Classical Heisenberg spins on the trillium lattice, with J₁ and J₃

The infinite trillium lattice has sites (2,1,−1), (0,0,0), (−1,2,1), (1,−1,2), repeated with periods (4,0,0), (0,4,0) and (0,0,4), with metric R² = x² + y² + z². Each site has a classical unit vector S in three dimensions, and H = Σ J Sᵢ·Sⱼ, counting each pair once, with couplings labelled by symmetry class.

class | R² | example | pairs per site
1 | 6 | (2,1,−1) to (0,0,0) | 3
3 | 16 | (0,0,0) to (4,0,0) | 3

Bound the ground-state energy per site, E₀, for (J₁, J₃) = (−6, 1), (−4, 3), (4, −1) and (6, 1).

Decimal bounds are rounded outwards (lower ones down, upper ones up). The field that saturates the spins is rounded up, and gaps come from the printed bounds.

The Luttinger–Tisza method relaxes |S| = 1 on every site to ⟨|S|²⟩ = 1 on average. The energy is then a quadratic form in Fourier modes, so E₀ ≥ min λ(k), where λ is the lowest eigenvalue of Λ = ½ Σ J e^(ik·r), summed over the separations r from one sublattice to another. Here k·r = ux + vy + wz, and the sublattices are those of (0,0,0), (1,−1,2), (2,1,−1) and (−1,2,1). The nonzero upper entries are
Λ₁₁ = Λ₂₂ = Λ₃₃ = Λ₄₄ = J₃(cos 4u + cos 4v + cos 4w)
Λ₁₂ = (1/2)J₁(e^(i(u−v+2w)) + e^(i(u−v−2w)))
Λ₁₃ = (1/2)J₁(e^(i(2u+v−w)) + e^(i(−2u+v−w)))
Λ₁₄ = (1/2)J₁(e^(i(−u+2v+w)) + e^(i(−u−2v+w)))
Λ₂₃ = (1/2)J₁(e^(i(u+2v+w)) + e^(i(u−2v+w)))
Λ₂₄ = (1/2)J₁(e^(i(2u−v−w)) + e^(i(−2u−v−w)))
Λ₃₄ = (1/2)J₁(e^(i(u+v+2w)) + e^(i(u+v−2w)))

Symmetric points of the zone, with some exact eigenvalues, are:
k₁ = (0°, 0°, 0°): 3J₃ − J₁ (×3), 3J₁ + 3J₃
k₂ = (45°, 0°, 0°)
k₃ = (45°, 45°, 0°): −J₁ − J₃ (×2), J₁ − J₃ (×2)
k₄ = (45°, 45°, 45°): −3J₃ (×4)

For (−6, 1), in terms of each class's mean C = ⟨Sᵢ·Sⱼ⟩, the energy per site is E = −18C₁ + 3C₃ ≥ −21. A squared sum of the spins a, b, c, … of a cluster is never negative, and averaging it over the cluster's symmetry images constrains these means. Brackets give the classes of its pairs. Elaborate squares can do better than simple ones, but are listed only where they match the best bound from λ.
On the triangle a (2,1,−1), b (0,0,0), c (4,0,0) [ab, ac in class 1; bc in 3], ⟨|b + c − 2a|²⟩ = 6 − 8C₁ + 2C₃, so L₁ = 3 − 4C₁ + C₃ ≥ 0. So E + 15 = 3L₁ + 6(1 − C₁) ≥ 0.
In floating point, λ = −15, −7.4853, −7, −3 at the symmetric points. The least found is −15, at k₁.
Collinear spins at azimuth k·r + φ on the site at r (one φ for each sublattice), with k = (0°, 0°, 0°), φ = (0°, 0°, 0°, 0°), all at polar angle 90° (as whenever none is given), have C = (1, 1) and E = −15. So E₀ = −15. Relative to the size of the upper bound, the gaps were 40% (bonds) and 0 (squares).

For (−4, 3), E = −12C₁ + 9C₃ ≥ −21.
On the 5-site cluster a (2,1,−1), b (0,0,0), c (4,0,0), d (3,−2,1), e (2,1,3) [ab, ac, cd in 1; ad, bd, be, ce, de in a further class 2, with R² = 14; ae, bc in 3], ⟨|2a − b − c + d + e|²⟩ = 8 − 10C₁ + 6C₃, so L₂ = 4 − 5C₁ + 3C₃ ≥ 0. So E + 57/5 = (12/5)L₂ + (9/5)(1 + C₃) ≥ 0.
Here λ = −3, −2.6569, −7, −9 at the symmetric points. The least found is −9.8754, at k = (37.6°, 37.6°, 37.6°). A grid of N steps along each reciprocal period misses at most B(2π/N)²/8, where B sums bounds on Λ's second derivatives in those phases. With B = 27/2, the grids N = 8, 64, 8192 (refined only where needed, in interval arithmetic) have the least λ = −9.6650, −9.8733, −9.87539, and so prove E₀ ≥ −10.71, −9.890, −9.8754, in 0.7 s. The eigenvector there would need |S|² = (1.708, 0.764, 0.764, 0.764) on the sublattices.
Coplanar spins with k = (37.8°, 37.8°, 37.8°), φ = (0°, 0°, 0°, 0°) have C = (0.155268, −0.876307) and E ≤ −9.7499. So −9.8754 ≤ E₀ ≤ −9.7499. The gaps were 115% (bonds), 17% (squares) and 1.3% (Luttinger–Tisza). The lower bound used only ⟨|S|²⟩ = 1, so it holds for every mode. The uniform mode has eigenvalue −3, so at magnetization M, E ≥ −9.8754 + 6.8754M², and a field h ≥ 13.76, which adds −hM, saturates the spins.

For (4, −1), E = 12C₁ − 3C₃ ≥ −15.
On (−2,1,−1), (0,0,0), (−1,2,1) [all pairs in class 1], ⟨|a + b + c|²⟩ = 3 + 6C₁, so L₃ = 1 + 2C₁ ≥ 0. So E + 9 = 6L₃ + 3(1 − C₃) ≥ 0.
Here λ = −7, −6.6569, −3, 3 at the symmetric points. The least found is −8.0828, at k = (8.7°, 8.7°, 8.7°). With B = 15/2, the grids N = 8, 64, 8192 have the least λ = −8.0711, −8.0819, −8.08276, and so prove E₀ ≥ −8.65, −8.0910, −8.0828, in 3 s. The eigenvector there would need |S|² = (0, 4/3, 4/3, 4/3) on the sublattices.
Coplanar spins with k = (0°, 0°, 15.6°), φ = (0°, 180°, −90°, 90°) have C = (−0.4644, 0.8211) and E ≤ −8.0361. So −8.0828 ≤ E₀ ≤ −8.0361. The gaps were 87% (bonds), 12% (squares) and 0.58% (Luttinger–Tisza).

For (6, 1), E = 18C₁ + 3C₃ ≥ −21.
On the sites of L₁, L₄ = ⟨|a + b + c|²⟩ = 3 + 4C₁ + 2C₃ ≥ 0. So E + 21/2 = 6L₃ + (3/2)L₄ ≥ 0.
Here λ = −3, −7.4853, −7, −3 at the symmetric points. The least found is −8.1962, at k = (22.5°, 22.5°, 22.5°). With B = 39/4, the grids N = 8, 64, 8192 each have the least λ = −8.19615, and so prove E₀ ≥ −8.95, −8.208, −8.1962, in 2 s. The eigenvector there would need |S|² = (0, 4/3, 4/3, 4/3) on the sublattices.
Coplanar spins with k = (0°, 0°, 37.4°), φ = (0°, 180°, −90°, 90°) have C = (−0.49231, 0.37916) and E ≤ −7.7241. So −8.1962 ≤ E₀ ≤ −7.7241. The gaps were 172% (bonds), 36% (squares) and 6.1% (Luttinger–Tisza).